A sum of squares for a cluster–Ising model on a graph of six sites and eleven bonds

Each site has a spin ½ with Pauli matrices X, Y, Z, and a string is a product of these. Enclose the lowest eigenvalue E₀ of
  (a) H = −X₁Z₂Z₃Z₄Z₅ − Z₁X₂Z₄Z₆ − Z₁X₃Z₄Z₅Z₆ − Z₁Z₂Z₃X₄Z₅ − Z₁Z₃Z₄X₅Z₆ − Z₂Z₃Z₅X₆ − 3X₁X₂ − 2X₁X₃ − X₁X₄ − 2X₁X₅ − 3X₂X₄ − 2X₂X₆ − 2X₃X₄ − X₃X₅ − 3X₃X₆ − 2X₄X₅ − 3X₅X₆
  (b) H = −4X₁Z₂Z₃Z₄Z₅ − 4Z₁X₂Z₄Z₆ − 4Z₁X₃Z₄Z₅Z₆ − 4Z₁Z₂Z₃X₄Z₅ − 4Z₁Z₃Z₄X₅Z₆ − 4Z₂Z₃Z₅X₆ − 2Z₁Z₂ − Z₁Z₃ − Z₁Z₄ − Z₁Z₅ − 2Z₂Z₄ − Z₂Z₆ − Z₃Z₄ − Z₃Z₅ − 2Z₃Z₆ − Z₄Z₅ − 2Z₅Z₆

Bounds are rounded outwards (lower ones down, upper ones up). Unless stated otherwise, percentages come from the rounded numbers as printed.

(a) Giving each term its own lowest eigenvalue, E₀ ≥ −30. The aim is to write the energy as a constant plus squares A†A, whose means cannot be negative. H is unchanged by the site permutations (1 3 4 5)(2 6) and (1 4). Average the ground state over the group that these generate, and write ≃ between operators that then have equal means. Then H ≃ −4Z₁Z₂Z₃X₄Z₅ − 2Z₁X₂Z₄Z₆ − 12X₁X₂ − 8X₁X₃ − 2X₁X₄ − 2X₂X₆. In A†A, two strings with real coefficients leave a cross term only if they commute, and a relative factor i reverses that. Take
  A₁ = 10 − X₁Z₂Z₃Z₄Z₅ − Z₁X₂Z₄Z₆ − Z₁Z₃Z₄X₅Z₆ − 4X₁X₅ − 6X₅X₆
    A₁² = 155 − 20X₁Z₂Z₃Z₄Z₅ − 20Z₁X₂Z₄Z₆ − 20Z₁Z₃Z₄X₅Z₆ − 80X₁X₅ − 120X₅X₆ + 2Y₁Y₂Z₃Z₅Z₆ + 2Y₁Z₂Y₅Z₆ + 2X₂Z₃X₅ + 48X₁X₆ ≃ 155 − 40Z₁Z₂Z₃X₄Z₅ − 20Z₁X₂Z₄Z₆ − 80X₁X₃ − 120X₁X₂ + 2Z₁Z₂Y₃Z₄Y₆ + 2Y₁Z₂Y₃Z₆ + 2Z₁X₄X₆ + 48X₁X₆
  A₂ = 10X₁Z₂Z₃Z₄Z₅ − Z₁X₂Z₄Z₆ − Z₁Z₃Z₄X₅Z₆ − Z₂Z₃Z₅X₆ − 9iZ₂Z₃Y₄Z₅
    A₂†A₂ = 184 − 20Y₁Y₂Z₃Z₅Z₆ − 20Y₁Z₂Y₅Z₆ − 20X₁Z₄X₆ − 180X₁X₄ + 2X₂Z₃X₅ + 2Z₁Y₂Z₃Z₄Z₅Y₆ + 2Z₁Z₂Z₄Y₅Y₆ ≃ 184 − 18Z₁Z₂Y₃Z₄Y₆ − 20Y₁Z₂Y₃Z₆ − 18Z₁X₄X₆ − 180X₁X₄ + 2Z₁Y₂Z₃Z₄Z₅Y₆
Let W = 9A₁² + A₂†A₂, and compare it with the energy term by term:
operator | coefficient in W | in 90H
Z₁Z₂Z₃X₄Z₅ | 9·(−40) = −360 | −360
Z₁X₂Z₄Z₆ | 9·(−20) = −180 | −180
X₁X₂ | 9·(−120) = −1080 | −1080
X₁X₃ | 9·(−80) = −720 | −720
X₁X₄ | −180 | −180
X₂X₆ | 0 | −180
Z₁Z₂Y₃Z₄Y₆ | 9·2 − 18 = 0 | 0
Y₁Z₂Y₃Z₆ | 9·2 − 20 = −2 | 0
Z₁X₄X₆ | 9·2 − 18 = 0 | 0
X₁X₆ | 9·48 = 432 | 0
Z₁Y₂Z₃Z₄Z₅Y₆ | 2 | 0
1 | 9·155 + 184 = 1579 | 0
So 90H ≃ W − 1579 − 180X₂X₆ + 2Y₁Z₂Y₃Z₆ − 432X₁X₆ − 2Z₁Y₂Z₃Z₄Z₅Y₆. As ⟨W⟩ ≥ 0 and no string's mean exceeds 1 in size, E₀ ≥ (−1579 − 180 − 2 − 432 − 2)/90 = −439/18 ≥ −24.3889.

For an upper bound, take the uniform mixture with X₁X₂ = X₂X₄ = X₄X₅ = X₃X₆ = X₅X₆ = 1. Only products of the fixed strings have nonzero means, so ⟨X₁Z₂Z₃Z₄Z₅⟩ = ⟨Z₁X₂Z₄Z₆⟩ = ⟨Z₁X₃Z₄Z₅Z₆⟩ = ⟨Z₁Z₂Z₃X₄Z₅⟩ = ⟨Z₁Z₃Z₄X₅Z₆⟩ = ⟨Z₂Z₃Z₅X₆⟩ = 0, ⟨X₁X₃⟩ = ⟨X₁X₄⟩ = ⟨X₁X₅⟩ = ⟨X₂X₆⟩ = ⟨X₃X₄⟩ = ⟨X₃X₅⟩ = 1. This gives ⟨H⟩ = −3 − 2 − 1 − 2 − 3 − 2 − 2 − 1 − 3 − 2 − 3 = −24.

Hence −24.3889 ≤ E₀ ≤ −24, a gap of 1.6% of the trial energy's depth below the spectrum's mean (at 0). Numerically (uncertified) E₀ ≈ −24.2185, so the upper bound has 56% of the slack. Of the unrounded lower bound's slack in the ground state, in shares rounded to add up, the squares in turn hold 27%, 39%, and the leftover terms 34%.

(b) Term by term, E₀ ≥ −39. Average as before. Then H ≃ −16Z₁Z₂Z₃X₄Z₅ − 8Z₁X₂Z₄Z₆ − 8Z₁Z₂ − 4Z₁Z₃ − 2Z₁Z₄ − Z₂Z₆. Take
  A₁ = 10 − 9Z₁X₂Z₄Z₆ − 2Z₁Z₂ − 2Z₂Z₄ − Z₂Z₆ − 2Z₂Z₅
    A₁² = 194 − 180Z₁X₂Z₄Z₆ − 40Z₁Z₂ − 40Z₂Z₄ − 20Z₂Z₆ − 40Z₂Z₅ + 8Z₁Z₄ + 4Z₁Z₆ + 8Z₁Z₅ + 4Z₄Z₆ + 8Z₄Z₅ + 4Z₅Z₆ ≃ 194 − 180Z₁X₂Z₄Z₆ − 76Z₁Z₂ − 20Z₂Z₆ − 32Z₁Z₆ + 8Z₁Z₄ + 16Z₁Z₃
  A₂ = 8 − 6Z₁Z₃Z₄X₅Z₆ − Z₁Z₅ − Z₃Z₅ − Z₄Z₅ − 2Z₅Z₆
    A₂² = 107 − 96Z₁Z₃Z₄X₅Z₆ − 16Z₁Z₅ − 16Z₃Z₅ − 16Z₄Z₅ − 32Z₅Z₆ + 2Z₁Z₃ + 2Z₁Z₄ + 4Z₁Z₆ + 2Z₃Z₄ + 4Z₃Z₆ + 4Z₄Z₆ ≃ 107 − 96Z₁Z₂Z₃X₄Z₅ − 28Z₁Z₃ − 14Z₁Z₄ − 28Z₁Z₂ + 8Z₁Z₆
Let W = A₁² + 4A₂²:
operator | in W | in 24H
Z₁Z₂Z₃X₄Z₅ | 4·(−96) = −384 | −384
Z₁X₂Z₄Z₆ | −180 | −192
Z₁Z₂ | −76 + 4·(−28) = −188 | −192
Z₁Z₃ | 16 + 4·(−28) = −96 | −96
Z₁Z₄ | 8 + 4·(−14) = −48 | −48
Z₂Z₆ | −20 | −24
Z₁Z₆ | −32 + 4·8 = 0 | 0
1 | 194 + 4·107 = 622 | 0
So 24H ≃ W − 622 − 12Z₁X₂Z₄Z₆ − 4Z₁Z₂ − 4Z₂Z₆. Thus E₀ ≥ (−622 − 12 − 4 − 4)/24 = −107/4 = −26.75.

For an upper bound, start from the state with Z₁Z₂Z₃X₄Z₅ = X₁Z₂Z₃Z₄Z₅ = Z₂Z₃Z₅X₆ = Z₁X₂Z₄Z₆ = Z₁Z₃Z₄X₅Z₆ = Z₁X₃Z₄Z₅Z₆ = 1. With c = cos θ and s = sin θ, U = exp(iθG/2) has U†PU = cP + i·sPG if P anticommutes with G. Apply U in turn for
  G = Z₁Y₂Z₆, c₁ = 24/25, s₁ = 7/25
  G = Y₁Z₃Z₄Z₅, c₂ = 24/25, s₂ = 7/25
  G = Z₂Z₅Y₆, c₃ = 24/25, s₃ = 7/25
  G = Z₁Z₃Z₄Y₅, c₄ = 24/25, s₄ = 7/25
Only products of the fixed strings have nonzero means in the starting state, so ⟨X₁Z₂Z₃Z₄Z₅⟩ = c₂ = 24/25, ⟨Z₁X₂Z₄Z₆⟩ = c₁c₂ = 576/625, ⟨Z₁X₃Z₄Z₅Z₆⟩ = c₃ = 24/25, ⟨Z₁Z₂Z₃X₄Z₅⟩ = c₁ = 24/25, ⟨Z₁Z₃Z₄X₅Z₆⟩ = c₄ = 24/25, ⟨Z₂Z₃Z₅X₆⟩ = c₃c₄ = 576/625, ⟨Z₁Z₂⟩ = s₂ = 7/25, ⟨Z₁Z₃⟩ = ⟨Z₁Z₅⟩ = ⟨Z₂Z₆⟩ = ⟨Z₃Z₄⟩ = ⟨Z₄Z₅⟩ = 0, ⟨Z₁Z₄⟩ = s₁s₂ = 49/625, ⟨Z₂Z₄⟩ = s₁ = 7/25, ⟨Z₃Z₅⟩ = s₃s₄ = 49/625, ⟨Z₃Z₆⟩ = s₃ = 7/25, ⟨Z₅Z₆⟩ = s₄ = 7/25. This gives ⟨H⟩ = −4·(24/25) − 4·(576/625) − 4·(24/25) − 4·(24/25) − 4·(24/25) − 4·(576/625) − 2·(7/25) − 49/625 − 2·(7/25) − 49/625 − 2·(7/25) − 2·(7/25) = −25.1296.

Hence −26.75 ≤ E₀ ≤ −25.1296, a gap of 6.4% of the trial energy's depth below the spectrum's mean (at 0). Numerically E₀ ≈ −26.0141, so the upper bound has 55% of the slack. The squares hold 17%, 44%, and the leftover terms 39%.